Anticommuting sets for a compass model on an infinite two-leg ladder

Each site has a spin ½ with Pauli matrices X, Y, Z, and a string is a product of these. H is the sum of h over all shifts of the site numbers by multiples of 2. Enclose the ground-state energy per cell, e₀, for
  (a) h = 2X₁X₂ + 3Z₁Z₃ + 3Z₂Z₄
  (b) h = Z₁Z₂ + X₁X₃ + X₂X₄
  (c) h = −3Z₁Z₂ − X₁X₃ − X₂X₄
  (d) h = −2Z₁Z₂ − X₁X₃ − X₂X₄

Bounds are rounded outwards (lower ones down, upper ones up). Percentages come from the rounded numbers as printed.

(a) Giving each term its own lowest eigenvalue, e₀ ≥ −8. After averaging the state over shifts, a string and its shifts have the same mean. These terms anticommute:
  X₁X₂ with Z₁Z₃, Z₂Z₄
  Z₁Z₃ with X₃X₄
  Z₂Z₄ with X₃X₄
A sum Σ aP of mutually anticommuting strings squares to Σ a², so it is at least −√(Σ a²). Splitting the terms into such groups,
  2X₁X₂ + 3Z₁Z₃ ≥ −√(4 + 9) = −√13
  3Z₂Z₄ ≥ −3
and e₀ ≥ −3 − √13 ≥ −6.6056.

Putting a = ⟨P⟩ gives Σ⟨P⟩² ≤ 1 on any such set. These inequalities can be added with weights, even where the sets overlap. The weighted sets
  1 × {X₁X₂, Z₁Z₃}
  1 × {X₁X₂, Z₂Z₄}
add up to 2⟨X₁X₂⟩² + ⟨Z₁Z₃⟩² + ⟨Z₂Z₄⟩² ≤ 2. By Cauchy–Schwarz, with each squared coupling divided by its coefficient in that sum,
  ⟨h⟩² ≤ 2·(4/2 + 9 + 9) = 40,
so e₀ ≥ −2√10 ≥ −6.3246.

For an upper bound, start from the uniform mixture with Z₁Z₃ = Z₂Z₄ = Z₃Z₅ = Z₄Z₆ = −1, repeated every four sites. With c = cos θ and s = sin θ, U = exp(iθG/2) has U†PU = cP + i·sPG if P anticommutes with G. Apply U, with all its repeats, in turn for
  G = Y₁X₂Z₃, c₁ = 40/41, s₁ = −9/41
  G = Y₃X₄Z₅, c₂ = 40/41, s₂ = −9/41
Only products of the fixed strings have nonzero means in the starting state, so ⟨X₁X₂⟩ = s₁c₂ = −360/1681, ⟨Z₁Z₃⟩ = ⟨Z₂Z₄⟩ = ⟨Z₃Z₅⟩ = ⟨Z₄Z₆⟩ = −c₁c₂ = −1600/1681, ⟨X₃X₄⟩ = c₁s₂ = −360/1681. The terms of h and of its shift by 2 give e₀ ≤ [2·(−360/1681) + 3·(−1600/1681) + 3·(−1600/1681) + 2·(−360/1681) + 3·(−1600/1681) + 3·(−1600/1681)]/2 ≤ −6.1392.

Hence −6.3246 ≤ e₀ ≤ −6.1392, a gap of 3.0% of the trial energy's depth below the spectrum's mean (at 0). A ring of 12 sites gives −6.168 (uncertified).

(b) Term by term, e₀ ≥ −3. These terms anticommute:
  Z₁Z₂ with X₁X₃, X₂X₄
  X₁X₃ with Z₃Z₄
  X₂X₄ with Z₃Z₄
Grouping the terms,
  Z₁Z₂ + X₁X₃ ≥ −√(1 + 1) = −√2
  X₂X₄ ≥ −1
and e₀ ≥ −1 − √2 ≥ −2.4143.

The weighted sets
  1 × {Z₁Z₂, X₁X₃}
  1 × {Z₁Z₂, X₂X₄}
add up to 2⟨Z₁Z₂⟩² + ⟨X₁X₃⟩² + ⟨X₂X₄⟩² ≤ 2. By Cauchy–Schwarz,
  ⟨h⟩² ≤ 2·(1/2 + 1 + 1) = 5,
so e₀ ≥ −√5 ≥ −2.2361.

For an upper bound, start from the uniform mixture with X₁X₃ = X₂X₄ = X₃X₅ = X₄X₆ = −1, repeated every four sites. Apply U, with all its repeats, in turn for
  G = Y₁Z₂X₃, c₁ = 40/41, s₁ = 9/41
  G = Y₃Z₄X₅, c₂ = 40/41, s₂ = 9/41
Then ⟨Z₁Z₂⟩ = −s₁c₂ = −360/1681, ⟨X₁X₃⟩ = ⟨X₂X₄⟩ = ⟨X₃X₅⟩ = ⟨X₄X₆⟩ = −c₁c₂ = −1600/1681, ⟨Z₃Z₄⟩ = −c₁s₂ = −360/1681. The terms of h and of its shift by 2 give e₀ ≤ [−360/1681 − 1600/1681 − 1600/1681 − 360/1681 − 1600/1681 − 1600/1681]/2 = −3560/1681 ≤ −2.1177.

Hence −2.2361 ≤ e₀ ≤ −2.1177, a gap of 5.6% of the trial energy's depth below the spectrum's mean (at 0). A ring of 12 sites gives −2.128.

(c) Term by term, e₀ ≥ −5. Grouping the terms,
  −3Z₁Z₂ − X₁X₃ ≥ −√(9 + 1) = −√10
  −X₂X₄ ≥ −1
and e₀ ≥ −1 − √10 ≥ −4.1623.

The weighted sets
  1 × {Z₁Z₂, X₁X₃}
  1 × {Z₁Z₂, X₂X₄}
add up to 2⟨Z₁Z₂⟩² + ⟨X₁X₃⟩² + ⟨X₂X₄⟩² ≤ 2. By Cauchy–Schwarz,
  ⟨h⟩² ≤ 2·(9/2 + 1 + 1) = 13,
so e₀ ≥ −√13 ≥ −3.6056.

For an upper bound, take the state (unnormalized, with Z = 1 on ↑), repeated every two sites:
  3|↑↑⟩ + |↑↓⟩ + |↓↑⟩ + 3|↓↓⟩ on sites 1 and 2, with ⟨X₁⟩ = ⟨X₂⟩ = 3/5, ⟨Z₁Z₂⟩ = 4/5
A term's mean is the product of its parts' means in the blocks. This gives ⟨h⟩ = −3·(4/5) − (3/5)·(3/5) − (3/5)·(3/5) = −3.12.

Hence −3.6056 ≤ e₀ ≤ −3.12, a gap of 16% of the trial energy's depth below the spectrum's mean (at 0). A ring of 12 sites gives −3.352.

(d) Term by term, e₀ ≥ −4. Grouping the terms,
  −2Z₁Z₂ − X₁X₃ ≥ −√(4 + 1) = −√5
  −X₂X₄ ≥ −1
and e₀ ≥ −1 − √5 ≥ −3.2361.

The weighted sets
  1 × {Z₁Z₂, X₁X₃}
  1 × {Z₁Z₂, X₂X₄}
add up to 2⟨Z₁Z₂⟩² + ⟨X₁X₃⟩² + ⟨X₂X₄⟩² ≤ 2. By Cauchy–Schwarz,
  ⟨h⟩² ≤ 2·(4/2 + 1 + 1) = 8,
so e₀ ≥ −2√2 ≥ −2.8285.

For an upper bound, take the state, repeated every two sites:
  5|↑↑⟩ + 3|↑↓⟩ + 3|↓↑⟩ + 5|↓↓⟩ on sites 1 and 2, with ⟨X₁⟩ = ⟨X₂⟩ = 15/17, ⟨Z₁Z₂⟩ = 8/17
This gives ⟨h⟩ = −2·(8/17) − (15/17)·(15/17) − (15/17)·(15/17) = −722/289 ≤ −2.4982.

Hence −2.8285 ≤ e₀ ≤ −2.4982, a gap of 13% of the trial energy's depth below the spectrum's mean (at 0). A ring of 12 sites gives −2.576.